The magnetization curve of the spin-(½, ½, 3/2, ½, ½) Heisenberg kagome strip

Each cell n ∈ ℤ has spins aₙ, bₙ, cₙ, dₙ and fₙ of lengths ½, ½, 3/2, ½ and ½ (ħ = 1), and

H = H₀ − h Sᶻ_total, with H₀ = Σₙ [aₙ·cₙ + bₙ·cₙ + cₙ·dₙ + cₙ·fₙ + aₙ·dₙ + bₙ·fₙ + 2 (dₙ·aₙ₊₁ + fₙ·bₙ₊₁)].

Bound M, the ground state's Sᶻ per cell, for h ≥ 0.

Bounds on energies, M and h are rounded outwards (lower ones down, upper ones up). Widths come from the printed bounds.

Let e(h) be the ground-state energy per cell. At h = 3.6, the translates of

K = a₁·c₁ + b₁·c₁ + c₁·d₁ + c₁·f₁ + a₁·d₁ + b₁·f₁ + 2 d₁·a₂ + 2 f₁·b₂ − 1.9 aᶻ₁ − 1.7 aᶻ₂ − 1.9 bᶻ₁ − 1.7 bᶻ₂ − 3.6 cᶻ₁ − 3.6 dᶻ₁ − 3.6 fᶻ₁

add up to H. The lowest sectors of K begin at −8.827 for total Sᶻ = ½ (56 states), −9.249 for 3/2 (42), −9.3564 for 5/2 (22) and −8.920 for 7/2 (7). So e(3.6) ≥ −9.357.

Below, L ≤ e comes in the same way from clusters of up to ten spins, with optimized weights. These are separate certificates, which are not printed, and L(3.6) = −9.11 improves on the bound from K. A matrix-product state with ⟨H₀⟩ ≤ ε and magnetization m (both rounded safely) gives e ≤ U = ε − hm, rounded up. Reversing all spins shows that M ≥ 0 for h > 0. A ground state at h is a trial state at h′, so (h′ − h)M ≤ U(h) − L(h′), and the best h′ on each side gives the last column. A cluster certificate proves M = 3.5 for h > 4.638.

h | ε | m | U | L | proved M
0 | −5.2304 | 0 | −5.2304 | −5.364 | within ±0.39
0.4 | −5.1892 | 0.1806 | −5.2614 | −5.389 | 0 to 0.66
0.8 | −5.0003 | 0.4928 | −5.3945 | −5.535 | 0.03 to 0.98
1.2 | −4.6678 | 0.8242 | −5.6568 | −5.789 | 0.33 to 1.29
1.6 | −4.2126 | 1.1497 | −6.0521 | −6.176 | 0.65 to 1.50
2 | −3.5818 | 1.5 | −6.5818 | −6.681 | 1.01 to 1.56
2.4 | −3.5818 | 1.5 | −7.1818 | −7.258 | 1.25 to 1.59
2.8 | −3.5818 | 1.5 | −7.7818 | −7.85 | 1.37 to 1.67
3.2 | −3.5818 | 1.5 | −8.3818 | −8.446 | 1.41 to 1.83
3.6 | −1.8359 | 2 | −9.0359 | −9.11 | 1.48 to 2.42
4 | 0.0598 | 2.5 | −9.9402 | −10.00001 | 2.07 to 2.72
4.4 | 1.7714 | 2.9036 | −11.0044 | −11.025 | 2.51 to 3.24
4.8 | 4.5 | 3.5 | −12.3 | −12.3 | 3.5

The trial states stay at m ≈ 3/2 (3/7 of saturation) from h = 2 to 3.2, but with U − L up to 0.0992 there, M is held only loosely. The trial state at h = 2 has, averaged over n, ⟨aᶻₙ⟩ = 0.049, ⟨bᶻₙ⟩ = 0.049, ⟨cᶻₙ⟩ = 1.306, ⟨dᶻₙ⟩ = 0.049, ⟨fᶻₙ⟩ = 0.049, ⟨aₙ·cₙ⟩ = −0.251, ⟨bₙ·cₙ⟩ = −0.251, ⟨cₙ·dₙ⟩ = −0.251, ⟨cₙ·fₙ⟩ = −0.251, ⟨aₙ·dₙ⟩ = −0.025, ⟨bₙ·fₙ⟩ = −0.025, ⟨dₙ·aₙ₊₁⟩ = −0.632 and ⟨fₙ·bₙ₊₁⟩ = −0.632.

At h = 2.8, the rows 2 and 3.6 give (−6.681 + 7.7818)/0.8 ≤ M ≤ (−7.7818 + 9.11)/0.8. That interval depends on the cluster (a run of sites in the order a₁, b₁, c₁, d₁, f₁, a₂, …) as follows. The row a₁…b₂ beats the −9.357 of K on the same cluster, because K has simple weights in place of the optimal ones.

best of up to three clusters of each length, by the sum of both L | L(2) | L(3.6) | M(2.8) | width, as a part of saturation | time
a₁…b₂ | −7.104 | −9.355 | 0.84 to 1.97 | 32% | 0.1 s
a₁…c₂ | −6.754 | −9.353 | 1.28 to 1.97 | 20% | 0.6 s
d₁…b₃ | −6.818 | −9.11 | 1.20 to 1.67 | 13% | 0.5 s
first table (up to 10 spins) | −6.681 | −9.11 | 1.37 to 1.67 | 8.6% | 2 s

The rounded table can't prove an exactly flat plateau, but it limits how wide one can be. A state of magnetization M has ⟨H₀⟩ ≥ L + hM for every row of the first table. To be a ground state it must lie at or below every trial energy, which is possible only between the fields listed here for chosen values of M.

M | ⟨H₀⟩ ≥ | lowest h | highest h
1/2 | −5.135 | (−5.135 + 5.2304)/0.5 ≥ 0.19 | (−4.2126 + 5.135)/(1.1497 − 0.5) ≤ 1.42
3/2 | −3.646 | (−3.646 + 4.2126)/(1.5 − 1.1497) ≥ 1.61 | (−1.8359 + 3.646)/(2 − 1.5) ≤ 3.63
5/2 | −0.00001 | (−0.00001 + 1.8359)/(2.5 − 2) ≥ 3.67 | (1.7714 + 0.00001)/(2.9036 − 2.5) ≤ 4.39